A lower bound worked in full for dimethyl disulfide (CH₃SSCH₃), (4e, 4o)

The model geometry is C2, with these bond lengths in Å: C1–S1, C2–S2 1.83; S1–S2 2.03; C1–H1, C2–H4 1.08; C1–H2, C2–H6 1.09; C1–H3, C2–H5 1.08. Angles: S2–S1–C1 102°, H1–C1–S1 109°, H2–C1–S1 110°, H3–C1–S1 106°. Dihedrals: C2–S2–S1–C1 90°, S2–S1–C1–H1 56°, H2–C1–S1–S2 −65°, H3–C1–S1–S2 175°. H is the Coulomb Hamiltonian of 4 electrons in the 4 natural orbitals of a ¹A CASSCF/def2-SVP solution, with 23 inner orbitals (12 a, 11 b) kept full.

Orbitals (C2 labels; main atomic weights):
1 (b): σ(C–S); S 3p 51%, C 2p 38%
2 (a): σ(C–S); S 3p 52%, C 2p 39%
3 (b): σ*(C–S); S 3p 40%, C 2p 37%
4 (a): σ*(C–S); S 3p 40%, C 2p 35%

With E_pq = Σ_σ a†_pσ a_qσ, and leaving out the constant energy of the nuclei and inner orbitals, H = Σ h_pq E_pq + ½ Σ (pq|rs)(E_pq E_rs − δ_qr E_ps). The integrals below, rounded to whole millihartrees (mEh), define this finite model, whose lower bounds say nothing about the continuum. Those not related to them by permutation symmetry are zero.
h₁₁ = −1513, h₂₂ = −1507, h₃₃ = −894, h₄₄ = −881, h₁₃ = 1, h₂₄ = 8
(11|11) = 371, (22|22) = 370, (33|33) = 392, (44|44) = 387, (11|22) = 369, (11|33) = 371, (11|44) = 367, (22|33) = 369, (22|44) = 368, (33|44) = 388
(12|12) = 172, (13|13) = 76, (14|14) = 69, (23|23) = 70, (24|24) = 77, (34|34) = 193
(11|13) = −13, (11|24) = −16, (12|14) = −37, (12|23) = −39, (12|34) = 172, (13|22) = −15, (13|24) = 75, (13|33) = −29, (13|44) = −29, (14|23) = 69, (14|34) = −52, (22|24) = −16, (23|34) = −54, (24|33) = −32, (24|44) = −30

Enclose its lowest singlet energy E by a trial state and a certificate short enough to check.

Energy bounds are rounded outwards (lower ones down, upper ones up), and floors on eigenvalues and the certificate's constant are rounded down. Gaps come from the printed energies.

The determinant Φ with occupations |2200⟩ has E₀ = 2h₁₁ + 2h₂₂ + (11|11) + (22|22) + 4(11|22) − 2(12|12) = −4167. These orthogonal functions have its spin:
E₃₁E₄₂Φ, with squared norm 4 and coupling to Φ 4(13|24) − 2(14|23) = 162
E₃₂²Φ/2, with coupling to Φ (23|23) = 70, lies −2h₂₂ + 2h₃₃ − (22|22) + (33|33) − 4(11|22) + 4(11|33) + 2(12|12) − 2(13|13) = 1448 above it
E₄₁²Φ/2, with coupling to Φ (14|14) = 69
E₄₂²Φ/2, with coupling to Φ (24|24) = 77
E₃₁²Φ/2, with coupling to Φ (13|13) = 76
On Φ and these, H − E₀ has the lower triangle [0; 162, 6020; 70, −482, 1448; 69, −482, 0, 1466; 77, −44, 193, 172, 1467; 76, −44, 172, 193, 0, 1463]. The coefficients 1, −0.03, −0.05, −0.05, −0.04, −0.04 give E ≤ −4167 − 18.6522/1.0118 ≤ −4185.43. Full CI, which is numerically exact, gives E ≤ −4199.495, so the correlation energy E₀ − E is 32.495 mEh.

On 4 electrons, H is a sum over pairs of K = (h + h′)/3 + v, where h and h′ act on the pair's two electrons and v is their repulsion. A singlet has on average 3 singlet and 3 triplet pairs. Each costs at least K's lowest eigenvalue for its spin (the D condition). The normalized pair 11 has 2×(−1513)/3 + 371 = −637.7, and 12 has (−1513 − 1507)/3 + 369 ± 172. Here are K's blocks, as rounded lower triangles, each with a floor on its eigenvalues that was proved by exact elimination.
Singlet 11, 13, 22, 24, 33, 44: [−637.7; −17.9, −355.3; 172.0, −55.2, −634.7; −52.3, 241.0, −18.9, −351.0; 76.0, −40.5, 70.0, −76.4, −204.0; 69.0, −73.5, 77.0, −38.7, 193.0, −200.3] ≥ −814.0
Singlet 12, 14, 23, 34: [−465.7; −50.3, −362.0; −53.7, 247.0, −361.3; 144.0, −80.7, −83.3, −10.7] ≥ −608.8
Triplet 12, 14, 23, 34: [−809.7; 23.7, −500.0; −24.3, 97.0, −501.3; 6.0, 23.3, −24.7, −396.7] ≥ −815.1
Triplet 13, 24: [−507.3; 103.0, −505.0] ≥ −609.2
So E ≥ −3×814.0 − 3×815.1 = −4887.3, a gap of 2117% of the correlation energy.

Holes give the Q condition. The full shell has the Fock elements F₁₁ = −1513 + 371 + 2×369 − 172 + 2×371 − 76 + 2×367 − 69 = 755, F₂₂ = −1507 + 370 + 2×369 − 172 + 2×369 − 70 + 2×368 − 77 = 756, F₃₃ = −894 + 392 + 2×371 − 76 + 2×369 − 70 + 2×388 − 193 = 1415, F₄₄ = −881 + 387 + 2×367 − 69 + 2×368 − 77 + 2×388 − 193 = 1413, F₁₃ = −38 and F₂₄ = −43, and the energy tr(h + F) = −456. Its 4 holes have −F for h and the same repulsion, and form 3 singlet and 3 triplet pairs.
Singlet 11, 13, 22, 24, 33, 44: [−132.3; −0.5, −276.3; 172.0, −55.2, −134.0; −52.3, 241.0, −2.4, −278.0; 76.0, −23.1, 70.0, −76.4, −551.3; 69.0, −73.5, 77.0, −22.2, 193.0, −555.0] ≥ −757.7
Singlet 12, 14, 23, 34: [37.3; −38.7, −286.7; −41.3, 247.0, −284.7; 144.0, −68.3, −71.7, −361.7] ≥ −532.8
Triplet 12, 14, 23, 34: [−306.7; 35.3, −424.7; −36.7, 97.0, −424.7; 6.0, 35.7, −36.3, −747.7] ≥ −758.7
Triplet 13, 24: [−428.3; 103.0, −432.0] ≥ −533.2
So E ≥ −456 − 3×757.7 − 3×758.7 = −5005.2, a gap of 2479%.

Subtracting squares first does better. Let γ_pq = ⟨E_pq⟩ and Γ_pq,rs = Σ_στ ⟨a†_pσ a†_qτ a_sτ a_rσ⟩ = Γ_qp,sr = Γ_rs,pq in a real state, so that ⟨H⟩ = Σ h_pq γ_pq + ½ Σ (pr|qs) Γ_pq,rs. ‖B‖² is ⟨B†B⟩ summed over any spin components, P†_pq = a†_p↑a†_q↓ + a†_q↑a†_p↓ (one term if p = q), and σ_pq = a†_p σ a_q with Pauli's matrices.
s₁ = ‖P†₁₂ − 0.52P†₁₄ − 0.52P†₂₃ + 0.12P†₃₄‖² = 3.1104 − 1.2704γ₁₁ − 1.2704γ₂₂ − 0.2848γ₃₃ − 0.2848γ₄₄ + 1.1648γ₁₃ + 1.1648γ₂₄ + Γ₁₂,₁₂ + Γ₁₂,₂₁ + 0.2704Γ₁₄,₁₄ + 0.2704Γ₁₄,₄₁ + 0.2704Γ₂₃,₂₃ + 0.2704Γ₂₃,₃₂ + 0.0144Γ₃₄,₃₄ + 0.0144Γ₃₄,₄₃ − 1.04Γ₁₂,₁₄ − 1.04Γ₁₂,₂₃ − 1.04Γ₁₂,₃₂ + 0.24Γ₁₂,₃₄ − 1.04Γ₁₂,₄₁ + 0.24Γ₁₂,₄₃ + 0.5408Γ₁₄,₂₃ + 0.5408Γ₁₄,₃₂ − 0.1248Γ₁₄,₃₄ − 0.1248Γ₁₄,₄₃ − 0.1248Γ₂₃,₃₄ − 0.1248Γ₂₃,₄₃
s₂ = ‖P†₂₂ + 0.99P†₁₁ + 0.12P†₃₃ + 0.11P†₄₄‖² = 2.0066 − 0.9801γ₁₁ − γ₂₂ − 0.0144γ₃₃ − 0.0121γ₄₄ + 0.49005Γ₁₁,₁₁ + 0.5Γ₂₂,₂₂ + 0.0072Γ₃₃,₃₃ + 0.00605Γ₄₄,₄₄ + 0.99Γ₁₁,₂₂ + 0.1188Γ₁₁,₃₃ + 0.1089Γ₁₁,₄₄ + 0.12Γ₂₂,₃₃ + 0.11Γ₂₂,₄₄ + 0.0132Γ₃₃,₄₄
s₃ = ‖P†₁₂ + 0.98P†₁₄ + 0.96P†₂₃ + 0.09P†₃₄‖² = 5.7802 − 1.9604γ₁₁ − 1.9216γ₂₂ − 0.9297γ₃₃ − 0.9685γ₄₄ − 2.0964γ₁₃ − 2.1328γ₂₄ + Γ₁₂,₁₂ + Γ₁₂,₂₁ + 0.9604Γ₁₄,₁₄ + 0.9604Γ₁₄,₄₁ + 0.9216Γ₂₃,₂₃ + 0.9216Γ₂₃,₃₂ + 0.0081Γ₃₄,₃₄ + 0.0081Γ₃₄,₄₃ + 1.96Γ₁₂,₁₄ + 1.92Γ₁₂,₂₃ + 1.92Γ₁₂,₃₂ + 0.18Γ₁₂,₃₄ + 1.96Γ₁₂,₄₁ + 0.18Γ₁₂,₄₃ + 1.8816Γ₁₄,₂₃ + 1.8816Γ₁₄,₃₂ + 0.1764Γ₁₄,₃₄ + 0.1764Γ₁₄,₄₃ + 0.1728Γ₂₃,₃₄ + 0.1728Γ₂₃,₄₃
s₄ = ‖P†₁₃ + 0.97P†₂₄ − 0.48P†₂₂ − 0.04P†₄₄‖² = 4.1138 − γ₁₁ − 1.1713γ₂₂ − γ₃₃ − 0.9425γ₄₄ + 1.0088γ₂₄ + Γ₁₃,₁₃ + Γ₁₃,₃₁ + 0.1152Γ₂₂,₂₂ + 0.9409Γ₂₄,₂₄ + 0.9409Γ₂₄,₄₂ + 0.0008Γ₄₄,₄₄ − 0.96Γ₁₃,₂₂ + 1.94Γ₁₃,₂₄ + 1.94Γ₁₃,₄₂ − 0.08Γ₁₃,₄₄ − 0.9312Γ₂₂,₂₄ + 0.0192Γ₂₂,₄₄ − 0.0776Γ₂₄,₄₄
s₅ = ‖P†₂₄ + 0.97P†₁₃ − 0.42P†₁₁‖² = 4.0582 − 1.1173γ₁₁ − γ₂₂ − 0.9409γ₃₃ − γ₄₄ + 0.8148γ₁₃ + 0.0882Γ₁₁,₁₁ + 0.9409Γ₁₃,₁₃ + 0.9409Γ₁₃,₃₁ + Γ₂₄,₂₄ + Γ₂₄,₄₂ − 0.8148Γ₁₁,₁₃ − 0.84Γ₁₁,₂₄ + 1.94Γ₁₃,₂₄ + 1.94Γ₁₃,₄₂
s₆ = ‖E₂₄ + 0.98E₁₃ + 0.14E₃₁ + 0.13E₄₂‖² = 0.0196γ₁₁ + 0.0169γ₂₂ + 0.9604γ₃₃ + γ₄₄ + 0.98Γ₁₃,₃₁ + 1.0169Γ₂₄,₄₂ + 0.2744Γ₁₁,₃₃ + 0.5348Γ₁₂,₃₄ + 1.9964Γ₁₄,₃₂ + 0.26Γ₂₂,₄₄
s₇ = ‖σ₁₃ + σ₂₄ − 0.12σ₃₁ − 0.12σ₄₂‖² = 0.0432γ₁₁ + 0.0432γ₂₂ + 3γ₃₃ + 3γ₄₄ − 2.0288Γ₁₃,₁₃ − 1.0144Γ₁₃,₃₁ − 2.0288Γ₂₄,₂₄ − 1.0144Γ₂₄,₄₂ + 0.72Γ₁₁,₃₃ + 0.48Γ₁₂,₃₄ + 0.96Γ₁₂,₄₃ − 4.0576Γ₁₄,₂₃ − 2.0288Γ₁₄,₃₂ + 0.72Γ₂₂,₄₄
s₈ = ‖σ₁₄ + 0.99σ₂₃ − 0.11σ₃₂ − 0.11σ₄₁‖² = 0.0363γ₁₁ + 0.0363γ₂₂ + 2.9403γ₃₃ + 3γ₄₄ − 2.0242Γ₁₄,₁₄ − 1.0121Γ₁₄,₄₁ − 1.9844Γ₂₃,₂₃ − 0.9922Γ₂₃,₃₂ + 0.66Γ₁₁,₄₄ + 0.8756Γ₁₂,₃₄ + 0.4378Γ₁₂,₄₃ − 4.0084Γ₁₃,₂₄ − 2.0042Γ₁₃,₄₂ + 0.6534Γ₂₂,₃₃
s₉ = ‖E₁₄ + 0.96E₂₃ + 0.09E₃₂ + 0.09E₄₁‖² = 0.0081γ₁₁ + 0.0081γ₂₂ + 0.9216γ₃₃ + γ₄₄ + 1.0081Γ₁₄,₄₁ + 0.9297Γ₂₃,₃₂ + 0.18Γ₁₁,₄₄ + 0.3528Γ₁₂,₄₃ + 1.9362Γ₁₃,₄₂ + 0.1728Γ₂₂,₃₃
s₁₀ = ‖P†₂₃ − 0.99P†₁₄ + 0.01P†₁₂ + 0.01P†₃₄‖² = 3.9606 − 0.9802γ₁₁ − 1.0001γ₂₂ − 1.0001γ₃₃ − 0.9802γ₄₄ − 0.0002γ₁₃ − 0.0002γ₂₄ + 0.0001Γ₁₂,₁₂ + 0.0001Γ₁₂,₂₁ + 0.9801Γ₁₄,₁₄ + 0.9801Γ₁₄,₄₁ + Γ₂₃,₂₃ + Γ₂₃,₃₂ + 0.0001Γ₃₄,₃₄ + 0.0001Γ₃₄,₄₃ − 0.0198Γ₁₂,₁₄ + 0.02Γ₁₂,₂₃ + 0.02Γ₁₂,₃₂ + 0.0002Γ₁₂,₃₄ − 0.0198Γ₁₂,₄₁ + 0.0002Γ₁₂,₄₃ − 1.98Γ₁₄,₂₃ − 1.98Γ₁₄,₃₂ − 0.0198Γ₁₄,₃₄ − 0.0198Γ₁₄,₄₃ + 0.02Γ₂₃,₃₄ + 0.02Γ₂₃,₄₃

In ⟨H⟩ − 138s₁ − 171s₂ − 38s₃ − 69s₄ − 72.7s₅ − 45s₆ − 27.9s₇ − 32.2s₈ − 36s₉ − 5s₁₀, these coefficients change:
constant: −3.1104×138 − 2.0066×171 − 5.7802×38 − 4.1138×69 − 4.0582×72.7 − 3.9606×5 ≥ −1590.7
γ₁₁: −1513 + 1.2704×138 + 0.9801×171 + 1.9604×38 + 69 + 1.1173×72.7 − 0.0196×45 − 0.0432×27.9 − 0.0363×32.2 − 0.0081×36 + 0.9802×5 ≈ −944.01
γ₂₂: −1507 + 1.2704×138 + 171 + 1.9216×38 + 1.1713×69 + 72.7 − 0.0169×45 − 0.0432×27.9 − 0.0363×32.2 − 0.0081×36 + 1.0001×5 ≈ −932.57
γ₃₃: −894 + 0.2848×138 + 0.0144×171 + 0.9297×38 + 69 + 0.9409×72.7 − 0.9604×45 − 3×27.9 − 2.9403×32.2 − 0.9216×36 + 1.0001×5 ≈ −929.28
γ₄₄: −881 + 0.2848×138 + 0.0121×171 + 0.9685×38 + 0.9425×69 + 72.7 − 45 − 3×27.9 − 3×32.2 − 36 + 0.9802×5 ≈ −921.49
γ₁₃: 2 − 1.1648×138 + 2.0964×38 − 0.8148×72.7 + 0.0002×5 ≈ −138.31
γ₂₄: 16 − 1.1648×138 + 2.1328×38 − 1.0088×69 + 0.0002×5 ≈ −133.3
Γ₁₁,₁₁: 185.5 − 0.49005×171 − 0.0882×72.7 ≈ 95.29
Γ₁₂,₁₂: 369 − 138 − 38 − 0.0001×5 ≈ 193
Γ₁₂,₂₁: 172 − 138 − 38 − 0.0001×5 ≈ −4
Γ₁₃,₁₃: 371 − 69 − 0.9409×72.7 + 2.0288×27.9 ≈ 290.2
Γ₁₃,₃₁: 76 − 69 − 0.9409×72.7 − 0.98×45 + 1.0144×27.9 ≈ −77.2
Γ₁₄,₁₄: 367 − 0.2704×138 − 0.9604×38 + 2.0242×32.2 − 0.9801×5 ≈ 353.47
Γ₁₄,₄₁: 69 − 0.2704×138 − 0.9604×38 + 1.0121×32.2 − 1.0081×36 − 0.9801×5 ≈ −13.41
Γ₂₂,₂₂: 185 − 0.5×171 − 0.1152×69 ≈ 91.55
Γ₂₃,₂₃: 369 − 0.2704×138 − 0.9216×38 + 1.9844×32.2 − 5 ≈ 355.56
Γ₂₃,₃₂: 70 − 0.2704×138 − 0.9216×38 + 0.9922×32.2 − 0.9297×36 − 5 ≈ −8.86
Γ₂₄,₂₄: 368 − 0.9409×69 − 72.7 + 2.0288×27.9 ≈ 286.98
Γ₂₄,₄₂: 77 − 0.9409×69 − 72.7 − 1.0169×45 + 1.0144×27.9 ≈ −78.08
Γ₃₃,₃₃: 196 − 0.0072×171 ≈ 194.77
Γ₃₄,₃₄: 388 − 0.0144×138 − 0.0081×38 − 0.0001×5 ≈ 385.7
Γ₃₄,₄₃: 193 − 0.0144×138 − 0.0081×38 − 0.0001×5 ≈ 190.7
Γ₄₄,₄₄: 193.5 − 0.00605×171 − 0.0008×69 ≈ 192.41
Γ₁₁,₁₃: −26 + 0.8148×72.7 ≈ 33.24
Γ₁₁,₂₂: 172 − 0.99×171 = 2.71
Γ₁₁,₂₄: −74 + 0.84×72.7 ≈ −12.93
Γ₁₁,₃₃: 76 − 0.1188×171 − 0.2744×45 − 0.72×27.9 ≈ 23.25
Γ₁₁,₄₄: 69 − 0.1089×171 − 0.66×32.2 − 0.18×36 ≈ 22.65
Γ₁₂,₁₄: −32 + 1.04×138 − 1.96×38 + 0.0198×5 ≈ 37.14
Γ₁₂,₂₃: −78 + 1.04×138 − 1.92×38 − 0.02×5 = −7.54
Γ₁₂,₃₂: −30 + 1.04×138 − 1.92×38 − 0.02×5 = 40.46
Γ₁₂,₃₄: 150 − 0.24×138 − 0.18×38 − 0.5348×45 − 0.48×27.9 − 0.8756×32.2 − 0.0002×5 ≈ 44.39
Γ₁₂,₄₁: −74 + 1.04×138 − 1.96×38 + 0.0198×5 ≈ −4.86
Γ₁₂,₄₃: 138 − 0.24×138 − 0.18×38 − 0.96×27.9 − 0.4378×32.2 − 0.3528×36 − 0.0002×5 ≈ 44.46
Γ₁₃,₂₂: −78 + 0.96×69 = −11.76
Γ₁₃,₂₄: 344 − 1.94×69 − 1.94×72.7 + 4.0084×32.2 ≈ 198.17
Γ₁₃,₄₂: 138 − 1.94×69 − 1.94×72.7 + 2.0042×32.2 − 1.9362×36 ≈ −142.07
Γ₁₃,₄₄: −104 + 0.08×69 = −98.48
Γ₁₄,₂₃: 344 − 0.5408×138 − 1.8816×38 + 4.0576×27.9 + 1.98×5 ≈ 320.98
Γ₁₄,₃₂: 150 − 0.5408×138 − 1.8816×38 − 1.9964×45 + 2.0288×27.9 + 1.98×5 ≈ −19.47
Γ₁₄,₃₄: −58 + 0.1248×138 − 0.1764×38 + 0.0198×5 ≈ −47.38
Γ₁₄,₄₃: −104 + 0.1248×138 − 0.1764×38 + 0.0198×5 ≈ −93.38
Γ₂₂,₂₄: −32 + 0.9312×69 ≈ 32.25
Γ₂₂,₃₃: 70 − 0.12×171 − 0.6534×32.2 − 0.1728×36 ≈ 22.22
Γ₂₂,₄₄: 77 − 0.11×171 − 0.0192×69 − 0.26×45 − 0.72×27.9 ≈ 25.08
Γ₂₃,₃₄: −108 + 0.1248×138 − 0.1728×38 − 0.02×5 ≈ −97.44
Γ₂₃,₄₃: −64 + 0.1248×138 − 0.1728×38 − 0.02×5 ≈ −53.44
Γ₂₄,₄₄: −60 + 0.0776×69 ≈ −54.65
Γ₃₃,₄₄: 193 − 0.0132×171 ≈ 190.74
Sharing each, unrounded, among its equal moments gives new integrals, and a new K.
Singlet 11, 13, 22, 24, 33, 44: [−438.76; −9.10, −411.43; 2.71, −8.32, −438.61; −9.14, 28.05, −8.61, −409.12; 23.25, −73.61, 22.22, −76.37, −229.98; 22.65, −69.64, 25.08, −70.06, 190.74, −229.51] ≥ −441.63
Singlet 12, 14, 23, 34: [−436.53; −6.08, −281.78; −6.59, 150.76, −273.91; 44.42, −93.43, −97.66, −40.51] ≥ −441.59
Triplet 12, 14, 23, 34: [−428.53; −1.22, −254.95; −0.95, 170.22, −256.20; −0.04, −0.05, 0.22, −421.92] ≥ −428.56
Triplet 13, 24: [−257.03; 170.12, −252.96] ≥ −425.13
So E ≥ −1590.7 − 3×441.63 − 3×428.56 = −4201.27, a gap of 5.5%, and with the short trial state −4201.27 ≤ E ≤ −4185.43.

What each square buys, with the weights optimized afresh each time:
square | E ≥ with those up to it | E ≥ with all but it
s₁ | −4567 | −4489
s₂ | −4267.0 | −4532
s₃ | −4235.1 | −4254.5
s₄ | −4227.5 | −4222.3
s₅ | −4216.8 | −4218.6
s₆ | −4213.8 | −4205.9
s₇ | −4211.5 | −4210.0
s₈ | −4201.4 | −4210.3
s₉ | −4200.7 | −4201.4
s₁₀ | −4200.6 | −4200.7

A semidefinite program over all squares of aa, a†a† and a†a (DQG) certifies −4199.511 (a gap of 0.049%, in 0.02 s). Adding T1 and T2′, the sums of two squares of cubic operators whose three-electron terms cancel, gives −4199.496 (exact but for rounding).